Local energies of the self-dual ANNNI chain

Each site n ∈ ℤ has a spin ½, with Pauli matrices Xₙ, Yₙ, Zₙ, and

H = Σₙ [−ZₙZₙ₊₁ − Xₙ − 1.5 (XₙXₙ₊₁ + ZₙZₙ₊₂)].

Bound the ground-state energy per site, e, by Barta's inequality with Jastrow functions.

Bounds are rounded outwards (lower ones down, upper ones and ⟨H⟩ up), but a fraction's decimal after ≈ is rounded to the nearest. Gaps come from the printed bounds.

No off-diagonal element in the z basis is positive. The ground state is then nonnegative, so for any ψ > 0, e is an average of the local energy Hψ/ψ per site over configurations, and at least its minimum.

For ψ = 1 the local energy is −5 on the repeated pattern ↑, −3 on ↑↓, −5/3 on ↑↑↓ and −2.5 on ↑↑↑↓, and a search of all patterns finds nothing lower than −5.

For ψ = Πₙ u^((1/2) ZₙZₙ₊₁), lowering Zₙ multiplies ψ by u^(−Zₙ₋₁ − Zₙ₊₁); lowering Zₙ and lowering Zₙ₊₁, by u^(−Zₙ₋₁ − Zₙ₊₂); lowering Zₙ and raising Zₙ₊₁, by u^(−Zₙ₋₁ + Zₙ₊₂) (with the values before the move).

pattern | local energy | at u = 6/5
↑ | −2.5 − 2.5u⁻² | −4.2361
↑↓ | −0.5 − 2.5u² | −4.1000
↑↑↓ | −5/6 − (5/6)u² | −2.0333
↑↑↑↓ | −2 − 0.25(u⁻² + u²) | −2.5336

Each piece of the local energy depends on at most four consecutive spins, so a configuration is a path through overlapping words, and the lowest is a cycle. The table shows a few, including the lowest from a search of them all, the pattern ↑, so e ≥ −305/72 ≈ −4.2361. In units of 1/1800, the pieces that depend on a word's last spin and on none later add up to −7625 on ↑↑↑↑, 0 on ↑↑↑↓, −6192 on ↑↑↓↑, −2775 on ↑↑↓↓, −3600 on ↑↓↑↑, −7380 on ↑↓↑↓, −1188 on ↑↓↓↑, −8450 on ↑↓↓↓, −8450 on ↓↑↑↑, −1188 on ↓↑↑↓, −7380 on ↓↑↓↑, −3600 on ↓↑↓↓, −2775 on ↓↓↑↑, −6192 on ↓↓↑↓, 0 on ↓↓↓↑, −7625 on ↓↓↓↓. With V equal to 0 on ↑↑↑, 0 on ↑↑↓, 0 on ↑↓↑, −825 on ↑↓↓, −825 on ↓↑↑, 0 on ↓↑↓, 0 on ↓↓↑, 0 on ↓↓↓, adding V(word without its first spin) − V(word without its last) brings each to −7625 or more.

For ψ = Πₙ u^((1/2) ZₙZₙ₊₁) v^((1/2) ZₙZₙ₊₂), lowering Zₙ multiplies ψ by u^(−Zₙ₋₁ − Zₙ₊₁) v^(−Zₙ₋₂ − Zₙ₊₂); lowering Zₙ and lowering Zₙ₊₁, by u^(−Zₙ₋₁ − Zₙ₊₂) v^(−Zₙ₋₂ − Zₙ₋₁ − Zₙ₊₂ − Zₙ₊₃); lowering Zₙ and raising Zₙ₊₁, by u^(−Zₙ₋₁ + Zₙ₊₂) v^(−Zₙ₋₂ + Zₙ₋₁ − Zₙ₊₂ + Zₙ₊₃).

pattern | local energy | at u = 4/3, v = 7/6
↑ | −2.5 − 1.5u⁻²v⁻⁴ − u⁻²v⁻² | −3.368701
↑↓ | −0.5 − 1.5u²v⁻⁴ − u²v⁻² | −3.2455
↑↑↓ | 1/6 − v² − 0.5u² − (1/3)u²v² | −2.8899
↑↑↑↓ | −1.5 − 0.25(u⁻²v² + u²v²) − 0.5v⁻² | −2.6637
↑↑↓↓ | 1.5 − 0.75(u⁻²v⁴ + u²v⁴) − v² | −3.1129

With words of six spins, the search finds no cycle below the pattern ↑, so e ≥ −3.3688.

For ψ = Πₙ u^((1/2) ZₙZₙ₊₁) v^((1/2) ZₙZₙ₊₂) w^((1/2) ZₙZₙ₊₃), lowering Zₙ multiplies ψ by u^(−Zₙ₋₁ − Zₙ₊₁) v^(−Zₙ₋₂ − Zₙ₊₂) w^(−Zₙ₋₃ − Zₙ₊₃); lowering Zₙ and lowering Zₙ₊₁, by u^(−Zₙ₋₁ − Zₙ₊₂) v^(−Zₙ₋₂ − Zₙ₋₁ − Zₙ₊₂ − Zₙ₊₃) w^(−Zₙ₋₃ − Zₙ₋₂ − Zₙ₊₃ − Zₙ₊₄); lowering Zₙ and raising Zₙ₊₁, by u^(−Zₙ₋₁ + Zₙ₊₂) v^(−Zₙ₋₂ + Zₙ₋₁ − Zₙ₊₂ + Zₙ₊₃) w^(−Zₙ₋₃ + Zₙ₋₂ − Zₙ₊₃ + Zₙ₊₄).

pattern | local energy | at u = 19/15, v = 25/21, w = 19/18
↑ | −2.5 − 1.5u⁻²v⁻⁴w⁻⁴ − u⁻²v⁻²w⁻² | −3.2696
↑↓ | −0.5 − 1.5u²v⁻⁴w⁴ − u²v⁻²w² | −3.2489
↑↑↓ | 5/6 − (2/3)w⁻² − v²w⁻⁴ − 0.5u²w⁻⁴ − (1/3)u²v²w⁻² | −2.2331
↑↑↑↓ | −0.25(u⁻²v²w⁻² + u²v²w²) − 0.5v⁻² − 0.75(w⁻² + w²) | −2.6932
↑↑↓↓ | 1.5 − 0.75(u⁻²v⁴ + u²v⁴) − v² | −3.2731
↑↑↑↓↓ | 0.3 − 0.8u⁻²v²w² − v²w² − 0.3u²v⁴w⁴ | −3.2666

With words of eight spins, the search finds no cycle below the pattern ↑↑↓↓, so e ≥ −3.2731.

A matrix-product state of bond dimension 32 gives e ≤ −2.926. Each row below optimizes one factor for every product of z components of its type and of even degree. The factors printed above were simplified, so a row of the same type can do better. A gap is the distance to −2.926 as a fraction of |e| ≈ 2.926.

products | factors | e ≥ | gap | some lowest patterns | ⟨H⟩ in ψ | time
pairs, distance ≤ 1 | 1 | −4.193 | 43% | ↑, ↑↓ | −2.655 | 0.01 s
pairs, distance ≤ 2 | 2 | −3.312 | 13% | ↑, ↑↓, ↑↑↓↓ | −2.864 | 0.01 s
pairs, distance ≤ 3 | 3 | −3.268 | 12% | ↑, ↑↓, ↑↑↓↓ | −2.871 | 0.01 s
pairs, distance ≤ 4 | 4 | −3.151 | 7.7% | ↑, ↑↓, ↑↑↑↑↓↓ | −2.893 | 0.02 s
pairs, distance ≤ 5 | 5 | −3.139 | 7.3% | ↑, ↑↓, ↑↑↑↑↓↓ | −2.894 | 0.04 s
pairs, distance ≤ 6 | 6 | −3.125 | 6.8% | ↑, ↑↓, ↑↑↓↓ | not computed | 0.2 s
degree ≤ 4, distance ≤ 5 | 15 | −3.024 | 3.3% | ↑, ↑↑↓, ↑↑↑↑↓ | −2.909 | 0.2 s
degree ≤ 4, distance ≤ 6 | 26 | −3.009 | 2.8% | ↑, ↑↑↑↑↑↓↓, ↑↑↑↑↓↑↓ | not computed | 1 s

So local energies and that state give −3.009 ≤ e ≤ −2.926. The lower bound comes from the optimized factors of the row “degree ≤ 4, distance ≤ 6”, by a separate certificate that is not printed. For comparison, locally translation-invariant density matrices on six spins give e ≥ −3.016 (0.1 s).